H₅⁴⁺ as a centred square: a lower bound from the local energy, built term by term

An electron moves around these fixed nuclei, with positions (x, y, z) in bohr:
  1: charge 1 at (0, 0, 0)
  2: charge 1 at (1.4, 0, 0)
  3: charge 1 at (0, 1.4, 0)
  4: charge 1 at (−1.4, 0, 0)
  5: charge 1 at (0, −1.4, 0)
E is the ground-state energy. In atomic units, without the constant repulsion between the nuclei, H = −∇²/2 + V, where V is the sum over the nuclei of −(charge)/(distance from the nucleus). Write Δ for ∇².
A variational calculation with many Gaussians gives E ≈ −3.2224 (computed). The task is to prove a lower bound without a basis set.

Terms that are alike share a coefficient, and are written as sums:
  Σ is over all the nuclei
  Σ_A is over nucleus 1
  Σ_B is over nuclei 2, 3, 4 and 5
  Σ_K is over the pairs (1, 2), (1, 3), (1, 4) and (1, 5), 1.4 apart
  Σ_L is over the pairs (2, 3), (2, 5), (3, 4) and (4, 5), 2.0 apart
  Σ_T is over the triples (1, 2, 3), (1, 2, 5), (1, 3, 4) and (1, 4, 5)
Inside a sum, a, b and d are the electron's distances from the first, second and third nucleus. So |∇a| = 1 and Δa = 2/a, and c = ∇a·∇b is the cosine of the angle between the directions to the two nuclei. Also r² = x² + y² + z².

The local energy of φ = exp(−S) is
  W = Hφ/φ = V + ΔS/2 − |∇S|²/2.
For any state ψ, integration by parts gives ⟨ψ|H − W|ψ⟩ = ∫|∇ψ − ψ∇φ/φ|²/2 ≥ 0, so E ≥ inf W (Barta's inequality). Here S must be finite inside the region. It may have cusps, but no kink across a surface, which would add a delta function to W. W is concave in the coefficients of S, so optimizing them is a convex problem with one constraint for each configuration, and only a few constraints are active. Adding a multiple of f to S changes W at the rate Δf/2 − ∇S·∇f. It can raise the best bound by at most its coefficient times the sum of these rates, weighted by the active constraints' Lagrange multipliers. Limits are for ε → 0⁺. Where W diverges, the constraint is that its leading coefficient is not negative, and the rates are those of that coefficient. The rates use the printed coefficients. Multipliers and optimized values are only computed. The multipliers add up to 1, apart from those where W diverges, and negligible ones are left out. “Proved” means that W ≥ the bound was verified for all configurations by interval arithmetic on boxes, with 1/r as a coordinate far away, and with each pole bounded through its coefficient. Proved bounds are rounded down, and the gaps and their percentages come from the bounds and E as printed.

Start with S = α Σ_A(a) + β Σ_B(a), a product of orbitals on all the nuclei. W's poles at the nuclei must not be negative, so α ≥ 1 and β ≥ 1. But far away all the ∇a are parallel, so |∇S|² tends to at least 25, and the best bound is only −25/2. S needs each cusp only near its own nucleus.

Each new term comes from a scan of simple ones, with additive constants sized from the variational calculation. Every candidate in turn is added, with all the coefficients roughly optimized, and one is picked by how close its bound comes to the computed E, with a penalty for a long formula. The other candidates shown are sampled afterwards, favouring those that gain, but leaving out any that beat it or nearly tie. Pairs of the candidates shown are tried too, though some may be skipped. A pair is kept only if it looks clearly better than those tried that include the term picked and have no tiny coefficient. The search also tries dropping a term that it added earlier, or changing any additive constant in it. These tries are reported only when they are adopted.

Round 1. About 130 candidates are tried for a term γf, including these:
  f = Σ_A(1/(0.3 + a²)), Δf = Σ_A(8a²/(0.3 + a²)³ − 6/(0.3 + a²)²).
  f = ln(2 Σ_A(exp(−1.2a)) + Σ_B(exp(−1.2a))).
  f = Σ_A(a²/(3 + a)), Δf = Σ_A(6/(3 + a) − 6a/(3 + a)² + 2a²/(3 + a)³).
  f = Σ_K(a/(a + b)), Δf = Σ_K(2/(a(a + b)) − 2(2 + c)/(a + b)² − 2a/(b(a + b)²) + 4a(1 + c)/(a + b)³).
With all the coefficients optimized again:
  f | best γ | bound
  Σ_A(1/(0.3 + a²)) | no gain (meaning under about 1% of what is left to gain)
  ln(2 Σ_A(exp(−1.2a)) + Σ_B(exp(−1.2a))) | −1.1 | −3.29
  Σ_A(a²/(3 + a)) | −5.2 | −3.94
  Σ_K(a/(a + b)) | no gain
Keep ln(2 Σ_A(exp(−1.2a)) + Σ_B(exp(−1.2a))), so that S = α Σ_A(a) + β Σ_B(a) + γ ln(2 Σ_A(exp(−1.2a)) + Σ_B(exp(−1.2a))).
With γ = −1.12, β = 0.19 and α = 0.04, E ≥ −3.296 is proved, which leaves a gap of 0.074 to the computed E.
At the optimum, the active constraints are:
  (1) (0, 0, 0.62), 0.62 from nucleus 1: multiplier 0.86
  (2) (0, 1.68, 0), 0.28 from nucleus 3: multiplier 0.14

Round 2. About 100 candidates are tried for a term δf, including these:
  f = ln(Σ(1/(0.5 + a))), for which, with m for the sum, ∇m = Σ((−1/(0.5 + a)²)∇a), Δm = Σ(2/(0.5 + a)³ − 2/(a(0.5 + a)²)) and Δf = Δm/m − |∇m|²/m².
  f = ln(Σ(1/(2 + a))), for which, with m for the sum, ∇m = Σ((−1/(2 + a)²)∇a), Δm = Σ(2/(2 + a)³ − 2/(a(2 + a)²)) and Δf = Δm/m − |∇m|²/m².
  f = Σ_A(ln(3 + a²)), Δf = Σ_A(6/(3 + a²) − 4a²/(3 + a²)²).
  f = Σ_K(ab/(a + b)), Δf = Σ_K(2a/(b(a + b)) + 2b/(a(a + b)) + 2c/(a + b) − 2a(2 + c)/(a + b)² − 2b(2 + c)/(a + b)² + 4ab(1 + c)/(a + b)³).
  f = √(3 + r²), Δf = 3/√(3 + r²) − r²/((3 + r²)√(3 + r²)).
  f = 1/Σ(1/(0.5 + a)), for which, with m for the sum, ∇m = Σ((−1/(0.5 + a)²)∇a), Δm = Σ(2/(0.5 + a)³ − 2/(a(0.5 + a)²)) and Δf = 2|∇m|²/m³ − Δm/m².
  f = Σ_K(a/(a + b)).
With all the coefficients optimized again:
  f | rates at (1), (2) | weighted sum | best δ | bound
  ln(Σ(1/(0.5 + a))) | 0.23, −0.12 | 0.18 | 0.053 | −3.286
  ln(Σ(1/(2 + a))) | 0.036, 0.058 | 0.039 | 1.3 | −3.259
  Σ_A(ln(3 + a²)) | 0.32, −0.82 | 0.16 | 0.25 | −3.271
  Σ_K(ab/(a + b)) | −0.26, −1.4 | −0.42 | −0.030 | −3.284
  √(3 + r²) | 0.32, −0.88 | 0.15 | 0.34 | −3.265
  1/Σ(1/(0.5 + a)) | −0.050, 0.15 | −0.022 | −0.21 | −3.290
  Σ_K(a/(a + b)) | −0.25, −0.71 | −0.31 | −0.043 | −3.284
Keep ln(Σ(1/(2 + a))), so that S = α Σ_A(a) + β Σ_B(a) + γ ln(2 Σ_A(exp(−1.2a)) + Σ_B(exp(−1.2a))) + δ ln(Σ(1/(2 + a))).
With δ = 1.28, γ = −1.3, β = 0.234 and α = 0.055, E ≥ −3.26 is proved, which leaves a gap of 0.038.
At the optimum, the active constraints are:
  (1) (0.45, 0.45, 0.65), 0.91 from nucleus 1: multiplier 0.975
  (2) (1.57, 0, 0), 0.17 from nucleus 2: multiplier 0.02
  (3) (1/ε, 0.1/ε, 0), far away: multiplier 0.005
  (4) (ε, 0, 0), on nucleus 1: εW → α − 0.874γ − 0.149δ − 1 (to three digits), multiplier 0.29
  (5) (ε, 1.4, 0), on nucleus 3: εW → β − 0.753γ − 0.166δ − 1 (to three digits), multiplier 0.18

Round 3. About 80 candidates are tried for a term ηf, including these:
  f = Σ_T(1/(a + b + d)).
  f = Σ_L(ab/(a + b)), Δf = Σ_L(2a/(b(a + b)) + 2b/(a(a + b)) + 2c/(a + b) − 2a(2 + c)/(a + b)² − 2b(2 + c)/(a + b)² + 4ab(1 + c)/(a + b)³).
  f = 1/(0.3 + r²), Δf = 8r²/(0.3 + r²)³ − 6/(0.3 + r²)².
  f = Σ_K(ab/(a + b)).
  f = Σ_K(a/(a + b)).
  f = Σ_T(ln(a + b + d)).
  f = Σ_L(ln(a² + b²)), Δf = Σ_L(12/(a² + b²) − 4a²/(a² + b²)² − 4b²/(a² + b²)² − 8abc/(a² + b²)²).
With all the coefficients optimized again:
  f | rates at (1), (2), (3), (4), (5) | weighted sum | best η | bound
  Σ_T(1/(a + b + d)) | 0.34, 0.32, 0, −0.51, −0.18 | 0.16 | 0.020 | −3.256
  Σ_L(ab/(a + b)) | −0.414, 4.62, −5.10, 0, 2.00 | 0.023 | no gain
  1/(0.3 + r²) | 1.9, 0.90, 0, 0, 0 | 1.9 | 0.0064 | −3.249
  Σ_K(ab/(a + b)) | −0.92, 0.61, −5.1, 4.0, 1.0 | 0.43 | 0.0087 | −3.257
  Σ_K(a/(a + b)) | −0.56, −1.9, 0, 2.9, −0.71 | 0.13 | 0.014 | −3.258
  Σ_T(ln(a + b + d)) | −0.86, −1.2, 0, 1.4, 0.59 | −0.35 | −0.011 | −3.257
  Σ_L(ln(a² + b²)) | −0.32, −3.8, 0, 0, 0 | −0.39 | no gain
Keep 1/(0.3 + r²), so that S = α Σ_A(a) + β Σ_B(a) + γ ln(2 Σ_A(exp(−1.2a)) + Σ_B(exp(−1.2a))) + δ ln(Σ(1/(2 + a))) + η/(0.3 + r²).
With η = 0.006, δ = 1.28, γ = −1.303, β = 0.232 and α = 0.058, E ≥ −3.251 is proved, which leaves a gap of 0.029.
At the optimum, the active constraints are:
  (1) (0.5, 0.5, 0.65), 0.96 from nucleus 1: multiplier 0.87
  (2) (0.14, 0.14, 0), 0.20 from nucleus 1: multiplier 0.08
  (3) (1.6, 0, 0), 0.20 from nucleus 2: multiplier 0.04
  (4) (1/ε, 0.1/ε, 0), far away: multiplier 0.01
  (5) (ε, 1.4, 0), on nucleus 3: εW → β − 0.753γ − 0.166δ − 1 (to three digits), multiplier 0.13

Round 4. About 70 candidates are tried for a term ζf, including these:
  f = ln(0.7 Σ_A(exp(−2a)) + Σ_B(exp(−2a))).
  f = Σ_L(ab/(a + b)).
  f = ln(Σ(a)), for which, with m for the sum, ∇m = Σ((1)∇a), Δm = Σ(2/a) and Δf = Δm/m − |∇m|²/m².
  f = Σ_K(ln(a² + b²)), Δf = Σ_K(12/(a² + b²) − 4a²/(a² + b²)² − 4b²/(a² + b²)² − 8abc/(a² + b²)²).
With all the coefficients optimized again:
  f | rates at (1), (2), (3), (4), (5) | weighted sum | best ζ | bound
  ln(0.7 Σ_A(exp(−2a)) + Σ_B(exp(−2a))) | 1.16, −4.67, −5.25, 5.10, −1.84 | 0.24 | 0.044 | −3.2425
  Σ_L(ab/(a + b)) | −0.44, 0.73, 3.0, −5.1, 2.0 | 0.0046 | no gain
  ln(Σ(a)) | −0.16, 1.1, −0.36, 0, 0.12 | −0.05 | −0.036 | −3.2487
  Σ_K(ln(a² + b²)) | −1.6, 7.5, −5.8, 0, 0 | −1.0 | −0.0013 | −3.2487
Keep ln(0.7 Σ_A(exp(−2a)) + Σ_B(exp(−2a))), so that S = α Σ_A(a) + β Σ_B(a) + γ ln(2 Σ_A(exp(−1.2a)) + Σ_B(exp(−1.2a))) + δ ln(Σ(1/(2 + a))) + η/(0.3 + r²) + ζ ln(0.7 Σ_A(exp(−2a)) + Σ_B(exp(−2a))).
With ζ = 0.04, η = 0.007, δ = 1.28, γ = −1.41, β = 0.226 and α = 0.0302, E ≥ −3.243 is proved, which leaves a gap of 0.021.
At the optimum, the active constraints are:
  (1) (0, 0.75, 0.6), 0.88 from nucleus 3: multiplier 0.85
  (2) (0, 0, 0.19), 0.19 from nucleus 1: multiplier 0.07
  (3) (1.62, 0, 0), 0.22 from nucleus 2: multiplier 0.06
  (4) (1/ε, 0.1/ε, 0), far away: multiplier 0.02

Round 5. About 70 candidates are tried for a term κf, including these:
  f = Σ_K(ln(0.3 + ab)), Δf = Σ_K(2a/(b(0.3 + ab)) + 2b/(a(0.3 + ab)) + 2c/(0.3 + ab) − a²/(0.3 + ab)² − b²/(0.3 + ab)² − 2abc/(0.3 + ab)²).
  f = x²y²/(3 + r²)², Δf = 2x²/(3 + r²)² + 2y²/(3 + r²)² − 44x²y²/(3 + r²)³ + 24r²x²y²/(3 + r²)⁴.
  f = Σ_A(ln(0.3 + a²)), Δf = Σ_A(6/(0.3 + a²) − 4a²/(0.3 + a²)²).
  f = ln(Σ(1/(0.5 + a)²)), for which, with m for the sum, ∇m = Σ((−2/(0.5 + a)³)∇a), Δm = Σ(6/(0.5 + a)⁴ − 4/(a(0.5 + a)³)) and Δf = Δm/m − |∇m|²/m².
  f = 1/(1 + r²), Δf = 8r²/(1 + r²)³ − 6/(1 + r²)².
  f = Σ_L(ln(a² + b²)).
With all the coefficients optimized again:
  f | rates at (1), (2), (3), (4) | weighted sum | best κ | bound
  Σ_K(ln(0.3 + ab)) | −2.33, 30.1, −1.14, 0 | 0.058 | no gain
  x²y²/(3 + r²)² | 0.037, 0, 0.083, 0 | 0.036 | 0.19 | −3.2369
  Σ_A(ln(0.3 + a²)) | −0.74, 7.0, −1.8, 0 | −0.25 | −0.012 | −3.2411
  ln(Σ(1/(0.5 + a)²)) | 0.61, −5.6, −3.2, 0 | −0.066 | no gain
  1/(1 + r²) | 0.35, −2.3, 0.49, 0 | 0.17 | 0.020 | −3.2404
  Σ_L(ln(a² + b²)) | −0.22, 3.1, −4.0, 0 | −0.21 | −0.0054 | −3.2417
Keep x²y²/(3 + r²)², so that S = α Σ_A(a) + β Σ_B(a) + γ ln(2 Σ_A(exp(−1.2a)) + Σ_B(exp(−1.2a))) + δ ln(Σ(1/(2 + a))) + η/(0.3 + r²) + ζ ln(0.7 Σ_A(exp(−2a)) + Σ_B(exp(−2a))) + κx²y²/(3 + r²)².
With κ = 0.2, ζ = 0.07, η = 0.005, δ = 1.2, γ = −1.47, β = 0.2236 and α = 0.002, E ≥ −3.2374 is proved, which leaves a gap of 0.015.
At the optimum, the active constraints are:
  (1) (0.23, 0.78, 0.51), 0.84 from nucleus 3: multiplier 0.81
  (2) (1.2, 1.7, 0), 1.2 from nucleus 3: multiplier 0.11
  (3) (0, 0, 0.15), 0.15 from nucleus 1: multiplier 0.06
  (4) (1.54, 0, 0), 0.14 from nucleus 2: multiplier 0.02

Round 6. About 70 candidates are tried for a term νf, including these:
  f = 1/(1 + r²).
  f = 1/Σ(a), for which, with m for the sum, ∇m = Σ((1)∇a), Δm = Σ(2/a) and Δf = 2|∇m|²/m³ − Δm/m².
  f = 1/(3 + r²), Δf = 8r²/(3 + r²)³ − 6/(3 + r²)².
Two more from the sample are left out, because their weighted sums of rates are unreliable.
With all the coefficients optimized again:
  f | rates at (1), (2), (3), (4) | weighted sum | best ν | bound
  1/(1 + r²) | 0.32, 0.29, −2.5, 0.52 | 0.15 | 0.020 | −3.2351
  1/Σ(a) | 0.015, 0.057, −0.23, 0.027 | 0.0052 | 0.23 | −3.2361
  1/(3 + r²) | 0.014, 0.13, −0.29, 0.17 | 0.012 | 0.074 | −3.2363
Keep 1/(1 + r²), so that S = α Σ_A(a) + β Σ_B(a) + γ ln(2 Σ_A(exp(−1.2a)) + Σ_B(exp(−1.2a))) + δ ln(Σ(1/(2 + a))) + η/(0.3 + r²) + ζ ln(0.7 Σ_A(exp(−2a)) + Σ_B(exp(−2a))) + κx²y²/(3 + r²)² + ν/(1 + r²).
With ν = 0.02, κ = 0.2, ζ = 0.07, η = 0.002, δ = 1.1, γ = −1.454, β = 0.2227 and α = 0.0004, E ≥ −3.2353 is proved, which leaves a gap of 0.013.
At the optimum, the active constraints are:
  (1) (0, 0.74, 0.4), 0.77 from nucleus 3: multiplier 0.66
  (2) (1.1, 1.8, 0), 1.2 from nucleus 3: multiplier 0.18
  (3) (0, 0, 0.25), 0.25 from nucleus 1: multiplier 0.09
  (4) (1.71, 0, 0), 0.31 from nucleus 2: multiplier 0.07
  (5) (ε, 0, 0), on nucleus 1: εW → α − 0.874γ − 0.149δ − 1.48ζ − 1 (to three digits), multiplier 0.006

Round 7. Try other constants in the term 1/(0.3 + r²), written as 1/(k + r²):
  k = 0.05: −3.2356
  k = 0.1: −3.2353
  k = 2: −3.2330
Keep k = 2, so that S = α Σ_A(a) + β Σ_B(a) + γ ln(2 Σ_A(exp(−1.2a)) + Σ_B(exp(−1.2a))) + δ ln(Σ(1/(2 + a))) + η/(2 + r²) + ζ ln(0.7 Σ_A(exp(−2a)) + Σ_B(exp(−2a))) + κx²y²/(3 + r²)² + ν/(1 + r²).
With ν = 0.07, κ = 0.17, ζ = 0.064, η = −0.15, δ = 1.18, γ = −1.456, β = 0.222 and α = 0, E ≥ −3.2335 is proved, which leaves a gap of 0.011.

So far, S = 0.222 Σ_B(a) − 1.456 ln(2 Σ_A(exp(−1.2a)) + Σ_B(exp(−1.2a))) + 1.18 ln(Σ(1/(2 + a))) − 0.15/(2 + r²) + 0.064 ln(0.7 Σ_A(exp(−2a)) + Σ_B(exp(−2a))) + 0.17x²y²/(3 + r²)² + 0.07/(1 + r²)
gives E ≥ −3.2335. The gap is 0.34% of the binding energy, −E.

The search went further. Those steps are left out, as each gained little or was not proved, but they did lead to a better bound. The best one proved is E ≥ −3.2323, which leaves a gap of 0.0099, and comes from
  S = −0.0053 Σ_A(a) + 0.2245 Σ_B(a) − 1.495 ln(2 Σ_A(exp(−1.2a)) + Σ_B(exp(−1.2a))) + 1.28 ln(Σ(1/(2 + a))) − 0.17/(2 + r²) + 0.074 ln(0.7 Σ_A(exp(−2a)) + Σ_B(exp(−2a))) + 0.09x²y²/(3 + r²)² + 0.08/(1 + r²) + 0.03x²y²/(1 + r²)².